Carrying a lower bound's operators from one geometry to the next: two C–S π bonds and one lone pair of thioketene with its C1–C2 bond stretched to 2.30 Å

Thioketene (C₂H₂S, SMILES C=C=S, with its heavy atoms numbered from the left), with its C1–C2 bond stretched from 1.29 to 2.30 Å. It lies in the yz plane. Bond lengths in Å: C2–S 1.56. We keep 6 electrons in 5 localized RHF/cc-pVDZ orbitals, and freeze the other 24. Filled in the mean field: 1 = sp(C2), 2 = πy(C2–S), 3 = πx(C2–S). Empty: 4 = πy*(C2–S), 5 = πx*(C2–S).

Let a_p and b_p remove an up and a down electron from orbital p, and E_pq = a_p†a_q + b_p†b_q. Then H = Σ h_pq E_pq + ½ Σ (pq|rs) (E_pq E_rs − δ_qr E_ps) is defined by these rounded integrals, with h_pq = h_qp and (pq|rs) = (qp|rs) = (rs|pq). Any others are set to zero. That can drop small repulsion integrals, apart from their mean field, which we add to h. With that and the rounding, this H is only a model of the active space. Energies are in millihartree.
h11 = −2434, h22 = −2276, h33 = −2267, h44 = −2189, h55 = −2150, h24 = −172, h35 = −164
(11|11) = 610, (11|22) = 312, (11|33) = 306, (11|44) = 464, (11|55) = 461, (22|22) = 427, (22|33) = 389, (22|44) = 397, (22|55) = 360, (33|33) = 430, (33|44) = 367, (33|55) = 382, (44|44) = 491, (44|55) = 441, (55|55) = 475
(12|12) = 16, (13|13) = 15, (14|14) = 66, (15|15) = 63, (23|23) = 20, (24|24) = 103, (25|25) = 10, (34|34) = 10, (35|35) = 95, (45|45) = 21
(11|24) = 127, (11|35) = 120, (22|24) = −20, (22|35) = −13, (33|24) = −17, (33|35) = −25, (44|24) = 80, (44|35) = 64, (55|24) = 70, (55|35) = 78
(12|14) = 32, (13|15) = 30, (23|25) = −4, (23|34) = −4, (23|45) = 13, (24|35) = 79, (25|34) = 10, (25|45) = 6, (34|45) = 5

E₀ is the lowest energy of this finite-basis H for 6 electrons with total spin 0. ⟨H⟩ is linear in the moments γ_pq = ⟨E_pq⟩ and Γ(pq|rs) = ⟨E_pq E_rs⟩ − δ_qr γ_ps, the spin-free one- and two-electron reduced density matrices (RDMs). As H is real, we can take the state to be real, with γ_pq = γ_qp and Γ(pq|rs) = Γ(rs|pq) = Γ(qp|sr). Minimizing ⟨H⟩ over all values of the moments that meet a chosen set of necessary conditions is a semidefinite program, and gives a lower bound (the variational 2-RDM method, or bootstrap).

Our operators are the excitations E_pq, the triplet excitations M_pq = √6 b_p†a_q, the singlet pairs S_pq = b_q a_p + b_p a_q, the triplet pairs T_pq = √6 a_q a_p, the hole pairs S† and T†, and c_p = √2 a_p and c†. The square roots only clear fractions. Averaging a state over all directions of its spin leaves γ and Γ unchanged, so we always do so, for trial states too. Then γ and Γ determine the averages of our operators' products, through ⟨a_p†a_q⟩ = γ_pq/2, ⟨a_p†b_r†b_s a_q⟩ = [2Γ(pq|rs) + Γ(ps|rq)]/6 and ⟨a_p†a_r†a_s a_q⟩ = [Γ(pq|rs) − Γ(ps|rq)]/6, and the same with a and b exchanged.

The N-representability conditions that we impose are:
- Sum rules, two for the number of electrons and one for the total spin: Σ γ_pp = 6, Σ_r Γ(pq|rr) = 5γ_pq and Σ_r Γ(pr|rq) = −γ_pq.
- The square O†O has ⟨O†O⟩ ≥ 0 for every real combination O of the operators in a chosen basis, so that their moment matrix ⟨A†B⟩ is positive semidefinite. It has a block for each type of operator, and the constant 1 counts as type E. Complete blocks give the P (S, T), Q (S†, T†) and G (E, M) conditions.

For a cubic operator O, the three-body terms cancel in the anticommutator {O†, O} = O†O + OO†, which we take as its square. So ⟨{O†, O}⟩ ≥ 0 is one more condition on the same moments (Erdahl). Cubic operators in the basis get blocks of their own, with entries ⟨{A†, B}⟩. The blocks Ec and Ma hold the products E_pq c_r (spin 1/2) and M_pq a_r (spin 3/2), and if complete they give the T2 condition. Sc and Ta hold S_pq c_r (spin 1/2) and T_pq a_r (spin 3/2), and give T1. Not all are independent, as S_pq c_r + S_qr c_p + S_rp c_q = 0.

This H is small enough to diagonalize, so we do that first. To make a trial state, we take the main kets of the exact lowest state, and optimize and round their amplitudes. This trial state, which we don't normalize, gives an upper bound. In its kets, pq creates the singlet pair a_p†b_q† + a_q†b_p†, and pp creates a_p†b_p†.
ψ = 500|11 22 33⟩ − 64|11 33 44⟩ − 58|11 22 55⟩ − 38|22 33 44⟩ − 37|22 33 55⟩ − 34|11 24 35⟩ + 17|11 22 35⟩ + 13|11 24 33⟩ + 13|11 35 44⟩ + 12|11 24 55⟩ + 10|11 23 45⟩ − 7|22 35 44⟩ + 7|22 44 55⟩ + 7|33 44 55⟩ − 6|11 22 44⟩ − 6|11 33 55⟩ + 6|11 44 55⟩ − 6|24 33 55⟩
Its energy is U ≈ −8618.976, and its correlation energy, counted from its first ket, is 58. The orbitals hold 1.98, 1.94, 1.94, 0.07 and 0.07 electrons. By the gap we mean U minus the lower bound, and by a gain or loss a rise or fall of the lower bound. We also use E₀ to judge our progress and decide when to stop.

We start with every linear and quadratic operator in the basis. The bound is then −8621.923.

At each step we look for single operators or small groups that would rule out the current minimizer, and shortlist them, mainly by cheap estimates that use ψ. We try each candidate by solving again, and keep the one that raises the bound most per operator. Those that we show or work through are picked afterwards: the winner, and a sample that favours large gains and violations. Choices are made before rounding, and ties or very near ties are broken arbitrarily. Gains, losses and computed bounds follow from the rounded gaps, so a very small gain or loss shows as zero. Moments, matrix entries, weights and other diagnostics are each rounded from unrounded values, so they can disagree in the last digits, or show as zero when small. Numbers are computed in floating point unless they are called proved. Proved bounds are rounded outwards, and the windows between them come from the printed numbers, as do percentages. By the minimizer we mean the optimal moments, taken near their analytic centre if they aren't unique.

The dual solution is a certificate: it writes ⟨H⟩ as the bound plus nonnegative terms, such as weighted squares. A term's slack is its value in ψ, so the slacks add up to the gap and show where the bound, or ψ, falls short. In a tight certificate, an operator's square can therefore have a large weight only if the operator nearly annihilates ψ. A certificate's split into squares isn't unique, so squares that we quote in different places can come from different splits. If a square averages to −v at the minimizer, forcing it up to zero should raise the bound by about kv²/2, where k is its stiffness. A new operator often gains more than that, since it allows other squares too. One extra solve gives the stiffness of every square: 1/k = gᵀ(∇²Φ)⁻¹g, where g is the gradient of that average with respect to the independent moments, and Φ = −μ Σ log det is the interior-point solver's barrier, summed over the blocks and scalar inequalities, at the central path's point with μ = gap/200.

Step 1. The gap is 2.947. We try 23 candidates, and show 10.
Terms with most slack, taking at most one from each block: the square of E24 + 0.95 E35 − 0.69 E33 + 2.59 + … with weight 124 has 1.3; the square of T34† + 0.94 T25† + … with weight 23 has 0.28.
add | lowest eigenvector of the enlarged matrix | eigenvalue −v | eigenvector's square in ψ | k | kv²/2 | gain
E12c4, E14c2, E15c3, E24c1, E35c1 | 0.7 E35c1 − 0.7 E24c1 − 0.2 E14c2 − 0.2 E12c4 + … | −0.020 | 0.021 | 1500 | 0.30 | 0.202
E52c4 | E52c4 | −0.0017 | 0.034 | 670 | 0.001 | 0.001
M11a2 | M11a2 | −0.0046 | 0 | 5000 | 0.053 | 0.048
M12a3, M21a3, M31a2, M41a5 | 0.7 M12a3 + 0.5 M21a3 + 0.4 M41a5 − 0.3 M31a2 | −0.038 | 0.017 | 700 | 0.51 | 0.448
M12a3, M21a3, M31a2, M41a5, M51a4 | 0.7 M12a3 + 0.4 M21a3 − 0.4 M31a2 + 0.3 M41a5 + … | −0.043 | 0.014 | 700 | 0.65 | 0.776
M22a3, M42a5 | 0.9 M22a3 + 0.4 M42a5 | −0.011 | 0.0082 | 2100 | 0.13 | 0.063
M23a4, M44a5 | 0.9 M44a5 − 0.4 M23a4 | −0.018 | 0.0039 | 1900 | 0.31 | 0.181
M52a4 | M52a4 | −0.0067 | 0.035 | 180 | 0.004 | 0.001
S11c2, S44c2 | S44c2 + 0.08 S11c2 | −0.017 | 0.0049 | 110 | 0.016 | 0.001
S22c1, S33c1, S44c1, S55c1 | 0.8 S55c1 − 0.6 S44c1 + 0.09 S33c1 − 0.08 S22c1 | −0.038 | 0.013 | 30 | 0.022 | 0.001
We keep M12a3, M21a3, M31a2, M41a5 and M51a4. The new certificate has M51a4 in the square of M12a3 + 0.77 M21a3 − 0.77 M31a2 − 0.44 M51a4 + …, with weight 16, and its cross terms with M51a4 supply 11 of the coefficient 26 of Γ(23|45) in ⟨H⟩.

In tables, O combines the new operators, and perhaps some already in the basis, so that its square has a negative average at the minimizer.

Steps 2 to 11, showing only what we keep:
step | gap | add | O | ⟨{O†, O}⟩ | in ψ | gain
2 | 2.171 | M13a4 | M12a3 + 0.7 M21a3 − 0.7 M31a2 + 0.5 M41a5 − 0.4 M51a4 + 0.3 M13a4 | −0.012 | 0.015 | 0.182
3 | 1.989 | M41a3 | (no short one found with round coefficients and a sizeable violation) | – | – | 0.051
4 | 1.938 | M23a4, M44a5 | M44a5 − 0.5 M23a4 | −0.014 | 0.0029 | 0.089
5 | 1.849 | M11a3 | M11a3 | −0.0033 | 0 | 0.036
6 | 1.813 | M32a4 | M32a4 | −0.0031 | 0.0038 | 0.031
7 | 1.782 | M52a4 | M32a4 + 0.3 M52a4 + 0.2 M44a5 | −0.0038 | 0.0025 | 0.063
8 | 1.719 | M22a3, M53a5 | M53a5 + 0.4 M22a3 | −0.0073 | 0.0018 | 0.036
9 | 1.683 | M42a5 | M22a3 + 0.6 M42a5 + 0.6 M52a4 | −0.012 | 0.0008 | 0.040
10 | 1.643 | M33a5 | M53a5 + 0.9 M33a5 + 0.4 M22a3 − 0.2 M23a4 | −0.0053 | 0.0024 | 0.048
11 | 1.595 | M24a5 | M44a5 − 0.5 M23a4 + 0.2 M52a4 + 0.08 M42a5 − 0.02 M24a5 | −0.0012 | 0.0016 | 0.034

At steps 3 and 8 we also tried adding many operators at once and pruning them, but got no better small group. With 17 operators added, the gap is 1.561. We stop here, after trying two more steps and undoing them, because they gain little per operator. The first one's best candidate, M42a3, would gain only 0.017. Adding many operators at once and pruning them gives no better small group. The gap misses our target of 1.214 by a factor of about 1.29, so we loosen our targets for the later geometries by that factor. We try removing each cubic operator in turn, and drop M11a3 and M24a5, which add little. The gap is then 1.607.

The sum-of-squares certificate for the conditions that we chose, rounded to rational numbers and verified in exact arithmetic, proves E₀ ≥ −8620.584. These are some of its main squares:
weight | operator | slack
133 | E35 + 0.87 E24 − 0.57 E33 + 2.1 + … | 1.07
37 | M44a5 − 0.56 M23a4 + 0.29 M33a5 + 0.29 M53a5 + … | 0.08
26 | M53a5 + 0.66 M33a5 − 0.41 M52a4 − 0.36 M42a5 + … | 0.02
12 | M12a3 − 0.75 M31a2 + 0.67 M21a3 − 0.41 M51a4 + … | 0.12
Since M52a4 takes an electron from the nearly empty πy*(C2–S), and its adjoint puts an electron into the nearly full πy(C2–S), both nearly annihilate ψ, and its square averages to only 0.035 there.
Since M12a3 puts an electron into the nearly full sp(C2), and its adjoint puts an electron into the nearly full πx(C2–S), both nearly annihilate ψ, and its square averages to only 0.10 there.

With the trial state, we have proved −8620.584 ≤ E₀ ≤ −8618.976, a window of 1.608, or 2.8% of ψ's correlation energy. Our earlier diagonalization gave E₀ ≈ −8618.983, so the lower bound is off by 1.601 and the upper by 0.007.

The next geometry: 6 electrons in 5 orbitals of thioketene with its C1–C2 bond stretched to 1.95 Å. The orbitals are now 1 = σ(C1–C2), 2 = πy(C2–S), 3 = πx(C2–S), 4 = πy*(C2–S), 5 = πx*(C1–C2–S). We number each geometry's orbitals to match the last as well as we can, by their names, integrals and mean-field density, and carry each operator over by those numbers. H now has these integrals:
h11 = −2414, h22 = −2248, h33 = −2202, h44 = −2132, h55 = −2000, h24 = −155, h35 = 115
(11|11) = 599, (11|22) = 304, (11|33) = 278, (11|44) = 437, (11|55) = 436, (22|22) = 426, (22|33) = 388, (22|44) = 402, (22|55) = 336, (33|33) = 432, (33|44) = 359, (33|55) = 341, (44|44) = 485, (44|55) = 410, (55|55) = 432
(12|12) = 15, (13|13) = 9, (14|14) = 55, (15|15) = 45, (23|23) = 19, (24|24) = 107, (25|25) = 9, (34|34) = 10, (35|35) = 76, (45|45) = 18
(11|24) = 123, (11|35) = −99, (22|24) = −15, (22|35) = 14, (33|24) = −27, (33|35) = 39, (44|24) = 77, (44|35) = −47, (55|24) = 72, (55|35) = −66
(12|14) = 28, (13|15) = −19, (23|25) = 3, (23|34) = −6, (23|45) = −12, (24|35) = −72, (25|34) = −9, (25|45) = 6, (34|45) = −4

As before, we first diagonalize H and make a trial state:
ψ = 1000|11 22 33⟩ − 143|11 33 44⟩ − 88|11 22 55⟩ + 65|11 24 35⟩ − 51|22 33 44⟩ − 46|22 33 55⟩ − 33|11 22 35⟩ + 27|11 24 33⟩ − 25|11 35 44⟩ + 20|11 24 55⟩ − 19|11 23 45⟩ − 13|11 22 44⟩ − 11|11 33 55⟩ + 10|11 44 55⟩ + 9|22 35 44⟩ + 9|33 44 55⟩ + 8|22 44 55⟩ − 6|24 33 55⟩
Its energy is U ≈ −8524.521, and its correlation energy, counted from its first ket, is 48. The orbitals hold 1.99, 1.93, 1.96, 0.07 and 0.05 electrons.

With the same 15 cubic operators, the bound is −8525.742 and the gap is 1.221. This is what removing some of them would lose, for the last H and for this one:
operator | loss before | loss now
M13a4 | 0.164 | 0.150
M21a3 | 0.226 | 0.252
M22a3 | 0.103 | 0.028
M23a4 | 0.182 | 0.033
M31a2 | 0.228 | 0.237
M32a4 | 0.141 | 0.023
M41a5 | 0.098 | 0.149
M52a4 | 0.147 | 0.014
M53a5 | 0.139 | 0.016

Step 1. The gap is 1.221. We try 22 candidates, and show 9.
add | eigenvector | −v | in ψ | k | kv²/2 | gain
E11c5, E15c1 | 0.9 E15c1 + 0.4 E11c5 | −0.0010 | <0.00001 | 13000 | 0.007 | 0.004
M11a5 | 0.6 M44a5 + 0.4 M11a5 + 0.4 M22a3 + 0.3 M23a4 + … | −0.00023 | 0.0022 | 38000 | 0.001 | 0.002
M12a5 | 0.6 M12a3 − 0.4 M31a2 + 0.4 M13a4 − 0.1 M12a5 + … | −0.00048 | 0.0026 | 29000 | 0.003 | 0.007
M14a5 | 0.8 M12a3 − 0.4 M31a2 + 0.3 M21a3 − 0.024 M14a5 + … | −0.0013 | 0.0023 | 44000 | 0.037 | 0.039
M21a5 | 0.7 M12a3 − 0.4 M31a2 − 0.3 M41a5 + 0.2 M21a5 + … | −0.00019 | 0.0029 | 56000 | 0.001 | 0.003
M24a5 | 0.5 M52a4 + 0.5 M42a5 − 0.5 M22a3 − 0.04 M24a5 + … | −0.0027 | 0.00055 | 5700 | 0.021 | 0.025
M42a3 | 0.7 M44a5 + 0.5 M23a4 + 0.3 M53a5 + 0.03 M42a3 + … | −0.0018 | 0.00068 | 15000 | 0.024 | 0.049
M43a4 | 0.8 M53a5 + 0.5 M43a4 − 0.3 M33a5 + 0.1 M44a5 + … | −0.00071 | 0.00036 | 17000 | 0.004 | 0.003
S11c2, S35c4, S44c2 | S44c2 + 0.1 S35c4 + 0.05 S11c2 | −0.0038 | 0.0015 | 2000 | 0.014 | 0.016
We keep M42a3, which takes two electrons from πy(C2–S) and πx(C2–S) and puts one into πy*(C2–S).

Step 2. The gap is 1.172. We try 22 candidates, and show 6.
Slack in each block or other part of the certificate, leaving out any that rounds to zero: E 0.84, S 0.03, S† 0.08, T† 0.07, Ma 0.15.
Terms with most slack: the square of E35 − 0.95 E24 + 0.63 E33 − 2.23 + … with weight 118 has 0.83.
add | eigenvector | −v | in ψ | k | kv²/2 | gain
E11c5, E15c1 | 0.9 E15c1 + 0.4 E11c5 | −0.0017 | <0.00001 | 15000 | 0.022 | 0.015
M11a3 | 0.8 M11a3 + 0.5 M53a5 − 0.3 M33a5 + 0.1 M22a3 + … | −0.0033 | 0.00016 | 3700 | 0.020 | 0.015
M14a5 | 0.8 M12a3 − 0.4 M31a2 + 0.3 M21a3 − 0.03 M14a5 + … | −0.0015 | 0.0024 | 38000 | 0.043 | 0.036
M22a5 | 0.6 M22a5 − 0.6 M23a4 − 0.4 M53a5 − 0.2 M22a3 + … | −0.0012 | 0.00079 | 6400 | 0.005 | 0.007
M24a5 | 0.6 M52a4 + 0.5 M42a5 + 0.4 M53a5 − 0.03 M24a5 + … | −0.0021 | 0.00030 | 10000 | 0.022 | 0.042
S11c2, S35c4, S44c2 | S44c2 + 0.1 S35c4 + 0.05 S11c2 | −0.0053 | 0.0015 | 2300 | 0.032 | 0.034
We keep M24a5, which takes two electrons from πy*(C2–S) and πx*(C1–C2–S) and puts one into πy(C2–S). To see why M42a5 and M24a5 go together, note that (M42a5)†|11 33 44⟩ = −(M24a5)†|11 22 33⟩. These kets have amplitudes −143 and 1000 in ψ, so they cancel in the adjoint of M42a5 − 0.14 M24a5. Its square averages to 0.066 in ψ, against 0.18 for M42a5 alone. The new certificate has M24a5 in the square of M53a5 + 0.68 M52a4 + 0.59 M42a5 − 0.31 M32a4 − 0.04 M24a5 + …, with weight 17, and its cross terms with M24a5 supply 1.1 of the coefficient 6 of Γ(23|25) in ⟨H⟩.

With 2 operators added, the gap is 1.130. We stop here, because the gap meets our loosened target of 1.134, though it misses the original one of 0.882. Complete blocks would leave 0.047. We try removing each cubic operator in turn, and drop M41a3, which adds little. The gap is then 1.139.

The sum-of-squares certificate for the conditions that we chose, rounded to rational numbers and verified in exact arithmetic, proves E₀ ≥ −8525.661. These are some of its main squares:
weight | operator | slack
119 | E35 − 0.95 E24 + 0.63 E33 − 2.25 + … | 0.82
107 | M22 + 0.98 M33 + 0.95 M55 + 0.92 M44 + … | 0.004
36 | M44a5 + 0.63 M23a4 − 0.37 M32a4 + 0.17 M33a5 + … | 0.04
11 | M12a3 + 0.61 M21a3 − 0.61 M41a5 − 0.57 M31a2 + … | 0.08
The sum M22 + M44 is √6 times the spin-lowering operator of πy(C2–S) and πy*(C2–S) together, whose spins largely cancel: its square averages to 0.0082 in ψ, against 0.072 for M22 alone.

With the trial state, we have proved −8525.661 ≤ E₀ ≤ −8524.520, a window of 1.141, or 2.4% of ψ's correlation energy. Our earlier diagonalization gave E₀ ≈ −8524.524, so the lower bound is off by 1.137 and the upper by 0.004.

The next geometry: 6 electrons in 5 orbitals of thioketene with its C1–C2 bond stretched to 1.45 Å. The orbitals are now 1 = σ(C1–C2), 2 = πy(C2–S), 3 = px(S), 4 = πy*(C2–S), 5 = πx*(C1–C2). H now has these integrals:
h11 = −2691, h22 = −2209, h33 = −2082, h44 = −2069, h55 = −1890, h24 = −138, h35 = 56
(11|11) = 717, (11|22) = 308, (11|33) = 250, (11|44) = 439, (11|55) = 481, (22|22) = 422, (22|33) = 378, (22|44) = 404, (22|55) = 314, (33|33) = 440, (33|44) = 340, (33|55) = 287, (44|44) = 480, (44|55) = 394, (55|55) = 455
(12|12) = 11, (13|13) = 2, (14|14) = 37, (15|15) = 27, (23|23) = 19, (24|24) = 109, (25|25) = 7, (34|34) = 9, (35|35) = 46, (45|45) = 15
(11|24) = 127, (11|35) = −77, (22|24) = −11, (22|35) = 19, (33|24) = −48, (33|35) = 56, (44|24) = 74, (44|35) = −20, (55|24) = 82, (55|35) = −59
(12|14) = 20, (13|15) = −6, (23|25) = 2, (23|34) = −9, (23|45) = −8, (24|35) = −53, (25|34) = −6, (25|45) = 6

As before, we first diagonalize H and make a trial state:
ψ = 1000|11 22 33⟩ − 150|11 33 44⟩ + 49|11 24 35⟩ − 45|11 22 55⟩ + 30|11 24 33⟩ − 28|11 22 35⟩ − 22|22 33 44⟩ − 19|11 35 44⟩ − 18|22 33 55⟩ + 12|11 24 55⟩ − 10|11 22 44⟩ − 10|11 23 45⟩ − 6|11 33 55⟩ + 4|11 44 55⟩ + 3|22 35 44⟩ + 3|33 44 55⟩ − 2|24 33 55⟩
Its energy is U ≈ −8735.907, and its correlation energy, counted from its first ket, is 31. The orbitals hold 2.00, 1.94, 1.98, 0.06 and 0.02 electrons.

With the same 16 cubic operators, the bound is −8736.345 and the gap is 0.438. This is what removing some of them would lose, for the last H and for this one:
operator | loss before | loss now
M12a3 | 0.116 | 0.016
M13a4 | 0.084 | 0.016
M23a4 | 0.111 | 0.076
M24a5 | 0.044 | 0.035
M31a2 | 0.083 | 0.006
M32a4 | 0.067 | 0.015
M33a5 | 0.029 | 0.005
M42a5 | 0.075 | 0.035
M44a5 | 0.152 | 0.085
M51a4 | 0.040 | 0.002

Step 1. The gap is 0.438. We try 23 candidates, and show 6.
add | eigenvector | −v | in ψ | k | kv²/2 | gain
M11a3 | 0.8 M53a5 − 0.4 M11a3 + 0.3 M22a3 − 0.2 M33a5 + … | −0.00011 | 0.000059 | 50000 | <0.001 | 0.001
M12a5 | 0.6 M12a3 − 0.6 M41a5 + 0.4 M13a4 − 0.1 M12a5 + … | −0.00044 | 0.0019 | 77000 | 0.007 | 0.007
M14a5 | 0.9 M12a3 − 0.3 M41a5 − 0.2 M31a2 − 0.03 M14a5 + … | −0.0017 | 0.00090 | 41000 | 0.059 | 0.046
M21a5, M41a3 | 0.9 M21a5 − 0.3 M41a5 + 0.3 M12a3 + 0.3 M13a4 + … | −0.0025 | 0.0012 | 26000 | 0.081 | 0.053
M51a2 | 0.6 M12a3 − 0.6 M41a5 + 0.3 M21a3 + 0.005 M51a2 + … | −0.00013 | 0.0021 | 240000 | 0.002 | 0.002
S23c1, S25c1, S45c1 | 0.9 S45c1 + 0.3 S25c1 − 0.06 S23c1 | −0.0014 | 0.00031 | 19000 | 0.019 | 0.015
We keep M14a5, which takes two electrons from πy*(C2–S) and πx*(C1–C2) and puts one into σ(C1–C2). Note that (M12a3)†|11 24 35⟩ = (M14a5)†|11 22 33⟩. These kets have amplitudes 49 and 1000 in ψ, so they cancel in the adjoint of M12a3 − 0.049 M14a5. Its square averages to 0.0082 in ψ, against 0.022 for M12a3 alone. The new certificate has M14a5 in the square of M12a3 − 0.34 M31a2 − 0.34 M41a5 − 0.03 M14a5 + …, with weight 31.

With 1 operator added, the gap is 0.392. We stop here, because the gap meets our loosened target of 0.420, though it misses the original one of 0.326. Complete blocks would leave 0.023. We try removing each cubic operator in turn, but drop none.

The sum-of-squares certificate for the conditions that we chose, rounded to rational numbers and verified in exact arithmetic, proves E₀ ≥ −8736.300. These are some of its main squares:
weight | operator | slack
131 | E24 − 0.84 E35 − 0.61 E33 + 2.16 + … | 0.284
33 | M44a5 + 0.86 M23a4 − 0.48 M32a4 − 0.22 M42a5 + … | 0.005
31 | M12a3 − 0.34 M31a2 − 0.34 M41a5 + 0.28 M13a4 + … | 0.035
11 | M32a4 − 0.78 M52a4 − 0.69 M42a5 + 0.66 M22a3 + … | 0.003

With the trial state, we have proved −8736.300 ≤ E₀ ≤ −8735.907, a window of 0.393, or 1.3% of ψ's correlation energy. Our earlier diagonalization gave E₀ ≈ −8735.916, so the lower bound is off by 0.384 and the upper by 0.009.

Here is a summary, with the gap that each H has if we give it the final basis, or complete blocks:
C1–C2 in Å | gap at first | added | dropped | kept | gap then | with the final basis | with complete blocks
2.3 | 2.947 | 17 | 2 | 15 | 1.607 | 1.616 | 0.182
1.95 | 1.221 | 2 | 1 | 16 | 1.139 | 1.116 | 0.047
1.45 | 0.438 | 1 | 0 | 17 | 0.392 | 0.392 | 0.023